Smearing bounds for an electron gas in four bands

Point charges Z fill space on a rigid background of charge density −3/(4πr_s³), with Coulomb forces, in Hartree units. We bound the ground-state energy per particle, ε, at r_s = 0.2, 1.5, 10 and 60.

Species | Fixed share | Z | Principal masses | Statistics
A | 0.7 | 1 | 1 | Fermi, two flavours
B | 0.1 | 1 | 2, 2, 10 | Fermi, two flavours
C | 0.1 | 1 | 3, 3, 15 | Fermi, two flavours
D | 0.1 | 1 | 8 | Fermi, two flavours

Bounds are rounded outwards (lower ones down, upper ones up) unless marked "about", and each species' trial energy is rounded up. Gaps come from the printed numbers.

Following Lieb and Narnhofer, smear each charge over a radius R, with a share Q(y) of it within yR. By Newton's theorem that lowers the repulsion, and with the self-energies Z²α/R added the electrostatic energy is positive. Here α = (1 + ∫₀¹Q²/y² dy)/2. The background costs ZβR²/(2r_s³) more, with β = ∫₀¹y² dQ. The best R = r_s∛(Zα/β) bounds the potential energy by −cZ^(5/3)/r_s, where c = (3/2)∛(α²β).

(a) The density ∝ (1 + 2y)(1 − y⁵) has Q = (24/35)y³ + (36/35)y⁴ − (9/35)y⁸ − (16/35)y⁹, so Q²/y² = (576/1225)y⁴ + (1728/1225)y⁵ + (1296/1225)y⁶ − (432/1225)y⁹ − (1416/1225)y¹⁰ − (1152/1225)y¹¹ + (81/1225)y¹⁴ + (288/1225)y¹⁵ + (256/1225)y¹⁶. Then 2α = 1 + 576/6125 + 288/1225 + 1296/8575 − 216/6125 − 1416/13475 − 96/1225 + 27/6125 + 18/1225 + 256/20825 = 10366458/8017625, and β = 72/175 + 24/35 − 36/175 − 144/385 = 996/1925. So ∛(α/β) = 1.077 and c ≤ 0.9004.

(b) The density ∝ y³(1 + y)(1 − y⁴) has Q = (385/274)y⁶ + (165/137)y⁷ − (231/274)y¹⁰ − (105/137)y¹¹, so Q²/y² = (148225/75076)y¹⁰ + (63525/18769)y¹¹ + (27225/18769)y¹² − (88935/37538)y¹⁴ − (78540/18769)y¹⁵ − (34650/18769)y¹⁶ + (53361/75076)y¹⁸ + (24255/18769)y¹⁹ + (11025/18769)y²⁰. Then 2α = 1 + 13475/75076 + 21175/75076 + 27225/243997 − 5929/37538 − 19635/75076 − 34650/319073 + 53361/1426444 + 4851/75076 + 525/18769 = 370420897/315244124, and β = 1155/1096 + 385/411 − 385/548 − 1155/1781 = 27335/42744. So ∛(α/β) = 0.9721 and c ≤ 0.9066.

(c) The density ∝ y(1 + 5y²)(1 − y) has Q = (105/71)y⁴ − (84/71)y⁵ + (350/71)y⁶ − (300/71)y⁷, so Q²/y² = (11025/5041)y⁶ − (17640/5041)y⁷ + (80556/5041)y⁸ − (121800/5041)y⁹ + (172900/5041)y¹⁰ − (210000/5041)y¹¹ + (90000/5041)y¹². Then 2α = 1 + 1575/5041 − 2205/5041 + 26852/15123 − 12180/5041 + 172900/55451 − 17500/5041 + 90000/65533 = 2712535/2162589, and β = 70/71 − 60/71 + 525/142 − 700/213 = 235/426. So ∛(α/β) = 1.044 and c ≤ 0.9014.

The uniform ball has α = β = 3/5 and c = 9/10, the best of these. Ideal Fermi seas, with the masses' geometric mean, bound the kinetic energy by (0.7 × 0.87111 + 0.1 × 0.069608 + 0.1 × 0.046405 + 0.1 × 0.029757)/r_s² = 0.62435/r_s². From above, fermions take the best of a Fermi sea, a polarized one and a polarized determinant of Gaussians on a bcc lattice. The species are either mixed but independent, or apart in neutral domains, and the table has each one's energy per particle.

r_s | 0.2 | 1.5 | 10 | 60
ε ≥, (a) | 11.106 | −0.3228 | −0.08380 | −0.01484
ε ≥, (b) | 11.075 | −0.3270 | −0.08442 | −0.01494
ε ≥, (c) | 11.101 | −0.3235 | −0.08390 | −0.01485
ε ≥, uniform balls | 11.108 | −0.3226 | −0.08376 | −0.01483
A mixed | 19.744 (sea) | 0.1160 (sea) | −0.04018 (crystal) | −0.01055 (crystal)
B mixed | 0.734 (sea) | −0.1217 (crystal) | −0.03249 (crystal) | −0.00631 (crystal)
C mixed | 0.154 (sea) | −0.1499 (crystal) | −0.03416 (crystal) | −0.00642 (crystal)
D mixed | −0.319 (sea) | −0.1859 (crystal) | −0.03627 (crystal) | −0.00656 (crystal)
ε ≤, mixed | 13.878 | 0.0355 | −0.03841 | −0.00931
A apart | 25.333 (sea) | 0.1857 (sea) | −0.04255 (crystal) | −0.01170 (crystal)
B apart | 5.909 (sea) | −0.1455 (sea) | −0.06084 (crystal) | −0.01297 (crystal)
C apart | 3.217 (sea) | −0.2123 (polarized) | −0.06614 (crystal) | −0.01333 (crystal)
D apart | 1.163 (sea) | −0.3105 (crystal) | −0.07279 (crystal) | −0.01379 (crystal)
ε ≤, apart | 18.762 | 0.0632 | −0.04976 | −0.01219
best gap/(0.9/r_s) | 62% | 60% | 38% | 18%

With each species in its own neutral domain, the kinetic bound becomes about 0.84113/r_s², so ε ≥ 16.528 at r_s = 0.2. That exceeds the upper bound, so there they don't separate in that way.